Intermediate Hamiltonians for a power-law potential

In the continuum in three dimensions, H = −∇² + V(r) (ħ = 1, mass ½), with V(r) = r⁵. Bound the lowest level E with ℓ = 0 and with ℓ = 1, by splitting off a solvable harmonic Hamiltonian H₀ and projecting the rest on N functions. Errors, in brackets, are relative to the kinetic energy.

Bounds are rounded outwards (lower ones down, upper ones up). Errors come from the printed numbers.

Write H = H₀ + W with W > 0. By Cauchy–Schwarz, W ≥ Σ|i⟩(B⁻¹)ᵢⱼ⟨j| for any N functions, where Bᵢⱼ = ⟨i|1/W|j⟩. Bazley takes H₀'s lowest eigenstates, so the levels are bounded below by those of an N×N matrix, but capped at the first level of H₀ that is left out. Ritz's upper bound uses ⟨i|W|j⟩ in place of B⁻¹. Integrals and eigenvalues are enclosed in interval arithmetic, and errors are measured from the middle of a validated node count's interval. The tables give that matrix's lowest eigenvalue (the lower end of its enclosure), the cap, and the resulting bounds.

For ℓ = 0, 4.089159 < E < 4.089160, with a kinetic energy near 2.92, and the next level is between 13.4270 and 13.4271, with a kinetic energy near 9.59. The base potential 2.25r² − 1.3 leaves W = 1.3 − 2.25r² + r⁵. H₀'s levels begin 3.2, 9.2 and 15.2, and its first two reduced radial functions are r e^(−3r²/4) and (1 − r²)r e^(−3r²/4). In the first, ⟨1/W⟩ ≈ 5.15144, whose inverse 0.194120 replaces ⟨W⟩ = 16√6/(9√π) − 0.95 ≈ 1.50685. For N = 2, with normalized functions, B ≈ [[5.15144, 0.807659], [0.807659, 0.761258]] and B⁻¹ ≈ [[0.232853, −0.247046], [−0.247046, 1.57572]].
N | matrix's lowest | cap | lower | Ritz | lower, next level
1 | 3.394 | 9.2 | 3.39 (24%) | 4.71 (21%) | 9.20 (44%)
2 | 3.425 | 15.2 | 3.42 (23%) | 4.143 (1.8%) | 10.78 (28%)
3 | 3.907 | 21.2 | 3.90 (6.5%) | 4.143 (1.8%) | 12.53 (9.4%)
4 | 4.0732 | 27.2 | 4.073 (0.55%) | 4.106 (0.58%) | 12.59 (8.7%)
6 | 4.08228 | 39.2 | 4.0822 (0.24%) | 4.09005 (0.030%) | 13.333 (0.98%)

Lowering the base to 2.25r² − 10 makes W more nearly constant, but lowers the caps. In its lowest state, ⟨1/W⟩ ≈ 0.103846, whose inverse 9.62964 replaces ⟨W⟩ = 31/4 + 16√6/(9√π) ≈ 10.2068. For N = 2, with normalized functions, B ≈ [[0.103846, 0.0125685], [0.0125685, 0.0705896]] and B⁻¹ ≈ [[9.84173, −1.75232], [−1.75232, 14.4784]].
N | matrix's lowest | cap | lower | Ritz | lower, next level
1 | 4.1296 | 0.5 | 0.50 (123%) | 4.71 (21%) | 0.5 (135%)
2 | 4.0605 | 6.5 | 4.060 (1.0%) | 4.143 (1.8%) | 6.50 (72%)
3 | 4.0657 | 12.5 | 4.065 (0.83%) | 4.143 (1.8%) | 12.50 (9.7%)
4 | 4.08452 | 18.5 | 4.0845 (0.16%) | 4.106 (0.58%) | 13.367 (0.63%)
6 | 4.08791 | 30.5 | 4.0879 (0.043%) | 4.09005 (0.030%) | 13.400 (0.28%)
The cap sets the lower bound on E at N = 1.
The lowered base gives the better lower bound on E at N = 2, 3, 4 and 6.

For ℓ = 1, 7.847667 < E < 7.847668, with a kinetic energy near 5.61, and the next level is between 18.84861 and 18.84862, with a kinetic energy near 13.5. The base potential 4r² − 3.3 leaves W = 3.3 − 4r² + r⁵. H₀'s levels begin 6.7, 14.7 and 22.7, and its first two reduced radial functions are r²e^(−r²) and (1 − 4r²/5)r²e^(−r²). In the first, ⟨1/W⟩ ≈ 6.86144, whose inverse 0.145742 replaces ⟨W⟩ = 4√2/√π − 1.7 ≈ 1.49154. For N = 2, with normalized functions, B ≈ [[6.86144, −0.637702], [−0.637702, 0.704705]] and B⁻¹ ≈ [[0.159125, 0.143995], [0.143995, 1.54934]].
N | matrix's lowest | cap | lower | Ritz | lower, next level
1 | 6.846 | 14.7 | 6.84 (18%) | 8.20 (6.3%) | 14.7 (31%)
2 | 6.857 | 22.7 | 6.85 (18%) | 7.97 (2.2%) | 16.2 (20%)
3 | 7.734 | 30.7 | 7.73 (2.1%) | 7.896 (0.86%) | 17.4 (11%)
4 | 7.8229 | 38.7 | 7.822 (0.46%) | 7.8512 (0.063%) | 17.8 (7.8%)
6 | 7.84587 | 54.7 | 7.8458 (0.033%) | 7.84862 (0.017%) | 18.818 (0.23%)

Lowering the base to 4r² − 15 makes W more nearly constant, but lowers the caps. In its lowest state, ⟨1/W⟩ ≈ 0.0779037, whose inverse 12.8364 replaces ⟨W⟩ = 10 + 4√2/√π ≈ 13.1915. For N = 2, with normalized functions, B ≈ [[0.07790368, 0.004732895], [0.004732895, 0.06010909]] and B⁻¹ ≈ [[12.89806, −1.015573], [−1.015573, 16.71638]].
N | matrix's lowest | cap | lower | Ritz | lower, next level
1 | 7.8364 | 3 | 3.00 (86%) | 8.20 (6.3%) | 3.0 (117%)
2 | 7.8114 | 11 | 7.811 (0.65%) | 7.97 (2.2%) | 11.0 (58%)
3 | 7.8304 | 19 | 7.830 (0.31%) | 7.896 (0.86%) | 18.767 (0.60%)
4 | 7.84544 | 27 | 7.8454 (0.040%) | 7.8512 (0.063%) | 18.767 (0.60%)
6 | 7.847084 | 43 | 7.84708 (0.010%) | 7.84862 (0.017%) | 18.8438 (0.036%)
The cap sets the lower bound on E at N = 1.
The lowered base gives the better lower bound on E at N = 2, 3, 4 and 6.